One hole at infinite repulsion on a graph of seven sites and eleven bonds

Six electrons, at most one to a site, move with the hopping T for each spin, whose one-particle matrix is also called T. For this Hamiltonian H, enclose the lowest eigenvalue E₀, and compare it with the fully polarized states, for
  (a) T = −(2c₁†c₂ + 2c₁†c₃ + c₂†c₃ + 2c₂†c₄ + 3c₂†c₅ + c₃†c₅ + 2c₃†c₆ + 2c₃†c₇ + 2c₄†c₅ + 2c₄†c₇ + 2c₅†c₆ + h.c.)
  (b) T = (2c₁†c₂ + 2c₁†c₃ + c₂†c₃ + c₂†c₄ + c₂†c₅ + 2c₃†c₅ + 2c₃†c₆ + c₃†c₇ + 3c₄†c₅ + c₄†c₇ + 2c₅†c₆ + h.c.)
  (c) T = −(c₁†c₂ + c₁†c₃ + 2c₂†c₃ + c₂†c₄ + 2c₂†c₅ + 2c₃†c₅ + c₃†c₆ + c₃†c₇ + c₄†c₅ + c₄†c₇ + c₅†c₆ + h.c.)
  (d) T = −(3c₁†c₂ + 2c₁†c₃ + c₂†c₃ + c₂†c₄ + c₂†c₅ + c₃†c₅ + 2c₃†c₆ + c₃†c₇ + c₄†c₅ + c₄†c₇ + 3c₅†c₆ + h.c.)

Bounds are rounded outwards (lower ones down, upper ones up). Percentages come from the rounded numbers as printed.

(a) Split a state by the hole's site. Each hop maps one part unitarily onto another, so by Cauchy–Schwarz the energy is at least that of one particle whose amplitudes are the parts' norms, with every hopping negative (Nagaoka). For a positive vector, the least ratio of image to vector bounds that matrix from below. The negative hoppings map (13, 23, 19, 18, 23, 13, 12) to (−84, −150, −122, −116, −150, −84, −74), so E₀ ≥ −150/23 ≥ −6.5218.

Among polarized electrons the hole moves with −T. For the hole's amplitudes x in a polarized state, xᵀ(4 − T)x = (2x₁ + x₂ + x₃)² + (x₃ + x₅ + 2x₆)² + 2(x₃ + x₇)² + 2(x₄ + x₇)² + 2(x₂ + x₄ + x₅)² + (x₂ + x₅)², so no polarized state lies below −4.

Pair the electrons instead, in singlets (i,j) = (c†ᵢ↑c†ⱼ↓ + c†ⱼ↑c†ᵢ↓)/√2, and add up one pairing for each site of the hole:
hole | singlets | amplitude a
1 | (2,3)(4,5)(6,7) | 3
2 | (1,3)(4,5)(6,7) | 6
3 | (1,2)(4,5)(6,7) | 2
4 | (1,3)(2,5)(6,7) | 5
5 | (1,3)(2,4)(6,7) | 5
6 | (1,3)(2,4)(5,7) | 2
7 | (1,3)(2,5)(4,6) | 2
A hop moves one end of a singlet, and each loop of 2k sites by which two pairings differ gives their overlap a factor (−½)ᵏ⁻¹. The hops have the overlaps 1 on 1–2, 1–3, 2–3, 2–4, 2–5, 4–5, 4–7, 5–6; −1/2 on 3–5; 1/4 on 3–6, 3–7. So ⟨H⟩ = −2Σ |Tᵢⱼ|·overlap·aᵢaⱼ/Σ aᵢ² = −2(36 + 12 + 12 + 60 + 90 − 5 + 2 + 2 + 50 + 20 + 20)/107 = −598/107 ≤ −5.5887, and no ground state is fully polarized.

Hence −6.5218 ≤ E₀ ≤ −5.5887, a gap of 17% of the trial energy's depth below the spectrum's mean (at 0). Numerically (uncertified) E₀ ≈ −5.8801, so the lower bound has 69% of the slack.

(b) The negative hoppings map (11, 13, 19, 14, 21, 14, 6) to (−64, −76, −111, −82, −121, −80, −33), so E₀ ≥ −41/7 ≥ −5.8572.

Here −T already has only negative hoppings, so a polarized state is a ground state. The amplitudes (4, 5, 7, 5, 8, 5, 2) go to (−24, −28, −41, −31, −44, −30, −12), and ⟨H⟩ = −1204/208 = −301/52 ≤ −5.7884.

Hence −5.8572 ≤ E₀ ≤ −5.7884, a gap of 1.2% of the trial energy's depth below the spectrum's mean (at 0). Numerically E₀ ≈ −5.7954, so the lower bound has 90% of the slack.

(c) The negative hoppings map (7, 17, 18, 8, 17, 7, 6) to (−35, −85, −88, −40, −85, −35, −26), so E₀ ≥ −5.

For the hole's amplitudes x in a polarized state, xᵀ(3 − T)x = (1/3)(3x₁ + x₂ + x₃)² + (1/3)(x₃ + x₅ + 3x₆)² + (1/3)(x₃ + x₄ + 3x₇)² + (1/18)(5x₂ + 6x₃ − x₄ + 5x₅)² + (1/414)(23x₂ + 23x₄ + 11x₅)² + (1/3)(2x₄ + x₅)² + (15/23)x₅², so no polarized state lies below −3.

Pair the electrons instead:
hole | singlets | amplitude a
1 | (2,3)(4,6)(5,7) | −1
2 | (1,7)(3,5)(4,6) | 4
3 | (1,7)(2,5)(4,6) | 4
4 | (1,7)(2,5)(3,6) | −1
5 | (1,7)(2,3)(4,6) | 4
6 | (1,7)(2,4)(3,5) | −1
7 | (1,3)(2,5)(4,6) | 1
The hops have the overlaps −1/2 on 1–2, 1–3, 2–4, 3–6, 4–5, 4–7, 5–6; 1 on 2–3, 2–5, 3–5, 3–7. So ⟨H⟩ = −2(2 + 2 + 32 + 2 + 32 + 32 + 2 + 4 + 2 + 1/2 + 2)/52 = −225/52 ≤ −4.3269, and no ground state is fully polarized.

Hence −5 ≤ E₀ ≤ −4.3269, a gap of 16% of the trial energy's depth below the spectrum's mean (at 0). Numerically E₀ ≈ −4.4229, so the lower bound has 86% of the slack.

(d) The negative hoppings map (18, 19, 21, 8, 19, 18, 6) to (−99, −102, −116, −44, −102, −99, −29), so E₀ ≥ −116/21 ≥ −5.5239.

For the hole's amplitudes x in a polarized state, xᵀ(4 − T)x = (1/4)(4x₁ + 3x₂ + 2x₃)² + (1/4)(2x₃ + 3x₅ + 4x₆)² + (1/4)(x₃ + x₄ + 4x₇)² + (1/28)(7x₂ − 2x₃ + 4x₄ + 4x₅)² + (3/308)(−2x₃ + 4x₄ + 11x₅)² + (1/3036)(69x₃ + 5x₄)² + (208/69)x₄², so no polarized state lies below −4.

Pair the electrons instead:
hole | singlets | amplitude a
1 | (2,7)(3,4)(5,6) | 3
2 | (1,7)(3,4)(5,6) | 2
3 | (1,4)(2,7)(5,6) | 4
4 | (1,5)(2,7)(3,6) | 1
5 | (1,4)(2,7)(3,6) | 4
6 | (1,4)(2,7)(3,5) | 4
7 | (1,4)(2,3)(5,6) | 1
The hops have the overlaps 1 on 1–2, 1–3, 3–5, 3–6, 3–7, 4–5, 5–6; −1/2 on 2–3; 1/4 on 2–4, 2–5, 4–7. So ⟨H⟩ = −2(18 + 24 − 4 + 1/2 + 2 + 16 + 32 + 4 + 4 + 1/4 + 48)/63 = −193/42 ≤ −4.5952, and no ground state is fully polarized.

Hence −5.5239 ≤ E₀ ≤ −4.5952, a gap of 20% of the trial energy's depth below the spectrum's mean (at 0). Numerically E₀ ≈ −4.9752, so the lower bound has 59% of the slack.